The equation of state of the Kondo lattice model on the comb

Spin-½ electrons move on an infinite one-dimensional lattice with sites A and B in each cell. Each site i also has a localized spin ½, labelled i′. Each cell's bonds, with the far end's cell offset in brackets, are of two types:
  α (backbone): A–A(1)
  β (teeth): A–B
Coordination numbers are 3 for A, and 1 for B.

  H = −Σ_bonds t T_ij + Σ_sites J_K S_i·S_i′,

with T_ij = Σ_σ (c†_iσ c_jσ + h.c.), n_i = n_i↑ + n_i↓ and S_i the spin at i. Here t = 1 and J_K = 3. Let e(n) be the ground-state energy per site at n electrons per site. What do bounds on it prove about the chemical potential, the charge gap at n = 1/2 and phase separation?

Bounds are rounded outwards (lower ones down, upper ones up), and the lines' intercepts down. Percentages come from the printed numbers.

Lower bounds come from Anderson's argument. In a symmetry-averaged state equivalent terms have equal means, so one cell of H − μ Σ n_i has the same mean as any cluster operator h with the same total coefficient for each type of term. That mean is at least the lowest level of h over all particle numbers. The coefficients are optimized on the sites A0 B0 A1, and then on A0 B0 A1 B1 A2, there with T_ij and S_i·S_j allowed on further pairs, in 4 s a point. Sites are named by position, so B1 is site B of cell 1. Upper bounds are from matrix-product states of bond dimension up to 56. The gap between the two is given relative to the energy that the upper bound gains over uncorrelated sites, filled at random so as to minimize just the on-site terms.

At n = 1/2, with sites numbered from 1 as listed, the coefficients on three sites, at μ = −2.43, round to
  h = −T_13 − T_12 + 2.1 S_1·S_1′ + 0.9 S_3·S_3′ + 3 S_2·S_2′ + 1.65 n_1 + 0.78 n_3 + 2.43 n_2.
With 0, 1, 2, … electrons the lowest levels are about 0.00, −0.992, −0.989, −0.51, 1.18, 4.67, 9.72. The proved minimum gives e ≥ [−0.9920 − 2.43]/2 = −1.711.

The table's other lower bounds, including all those on 5 sites, come from separate certificates that are not shown. Unless stated otherwise, what follows uses the better lower bound in each row. Each certificate holds at every density, as a line of slope μ below e(n).
n | lower bound, 3 sites | lower bound, 5 sites | upper bound | uncorrelated sites | gap | the better bound's line
1/6 | −0.686 | −0.673 | −0.634 | −0.375 | 15% | −0.001 − 4.036n
1/4 | −1.029 | −0.941 | −0.902 | −0.563 | 12% | −0.198 − 2.973n
1/3 | −1.286 | −1.177 | −1.140 | −0.750 | 9.5% | −0.266 − 2.733n
1/2 | −1.711 | −1.610 | −1.581 | −1.125 | 6.4% | −0.407 − 2.407n
2/3 | −2.104 | −1.977 | −1.930 | −1.500 | 11% | −0.591 − 2.079n
3/4 | −2.267 | −2.144 | −2.095 | −1.688 | 12% | −0.702 − 1.923n
1 | −2.628 | −2.485 | −2.478 | −2.250 | 3.1% | −2.485
7/6 | −2.399 | −2.294 | −2.241 | −1.875 | 14% | −4.029 + 1.487n
5/4 | −2.267 | −2.144 | −2.095 | −1.688 | 12% | −4.548 + 1.923n
Exactly, e(0) = 0 and e(2) = 0.

Since e is convex, its slopes on either side of n lie between those of any chords to a lower and a higher density. The best chords give:
  n = 1/6: μ ≥ (−0.673 − 0)/(1/6) ≥ −4.04 and μ ≤ (−1.140 + 0.673)/(1/6) ≤ −2.80
  n = 1/4: μ ≥ (−0.941 + 0.634)/(1/12) ≥ −3.69 and μ ≤ (−1.581 + 0.941)/0.25 ≤ −2.56
  n = 1/3: μ ≥ (−1.177 + 0.634)/(1/6) ≥ −3.26 and μ ≤ (−1.581 + 1.177)/(1/6) ≤ −2.42
  n = 1/2: μ ≥ (−1.610 + 1.140)/(1/6) ≥ −2.82 and μ ≤ (−2.095 + 1.610)/0.25 ≤ −1.94
  n = 2/3: μ ≥ (−1.977 + 1.581)/(1/6) ≥ −2.38 and μ ≤ (−2.478 + 1.977)/(1/3) ≤ −1.50
  n = 3/4: μ ≥ (−2.144 + 1.581)/0.25 ≥ −2.26 and μ ≤ (−2.478 + 2.144)/0.25 ≤ −1.33
  n = 1: μ ≥ (−2.485 + 2.095)/0.25 ≥ −1.56 and μ ≤ (−2.241 + 2.485)/(1/6) ≤ 1.47
  n = 7/6: μ ≥ (−2.294 + 2.478)/(1/6) ≥ 1.10 and μ ≤ (−2.095 + 2.294)/(1/12) ≤ 2.39
  n = 5/4: μ ≥ (−2.144 + 2.478)/0.25 ≥ 1.33 and μ ≤ (0 + 2.144)/0.75 ≤ 2.86
The charge gap at n = 1/2, the jump of the slope, is at most −1.94 + 2.82 = 0.88. Chords cannot show that it is positive.

If two densities coexist, e is linear between them. That rules out these pairs, and any that enclose them:
  0 and 1/4: mixed with weights 1/3 and 2/3, they have energy at least −0.628, but e(1/6) ≤ −0.634;
  1/3 and 2/3: mixed with weights 1/2 and 1/2, they have energy at least −1.577, but e(1/2) ≤ −1.581;
  1/2 and 1: mixed with weights 1/2 and 1/2, they have energy at least −2.048, but e(3/4) ≤ −2.095;
  3/4 and 7/6: mixed with weights 2/5 and 3/5, they have energy at least −2.234, but e(1) ≤ −2.478;
  7/6 and 2: mixed with weights 9/10 and 1/10, they have energy at least −2.065, but e(5/4) ≤ −2.095.

At a given μ the density minimizes e − μn. A line a + sn and a trial value Φ of e − μn then require a + (s − μ)n ≤ Φ.
  At μ = −3 the state with n = 1/4 reaches −0.152, so n ≥ (−0.152 + 0.001)/(−4.036 + 3) ≥ 0.14 and n ≤ (−0.152 + 0.266)/(−2.733 + 3) ≤ 0.43.
  At μ = −1.5 the state with n = 1 reaches −0.978, so n ≥ (−0.978 + 0.591)/(−2.079 + 1.5) ≥ 0.66 and n ≤ (−0.978 + 2.485)/(0 + 1.5) ≤ 1.01.
  At μ = −0.5 the state with n = 1 reaches −1.978, so n ≥ (−1.978 + 0.702)/(−1.923 + 0.5) ≥ 0.89 and n ≤ (−1.978 + 2.485)/(0 + 0.5) ≤ 1.02.
  At μ = 0.5 the state with n = 1 reaches −2.978, so n ≥ (−2.978 + 2.485)/(0 − 0.5) ≥ 0.98 and n ≤ (−2.978 + 4.029)/(1.487 − 0.5) ≤ 1.07.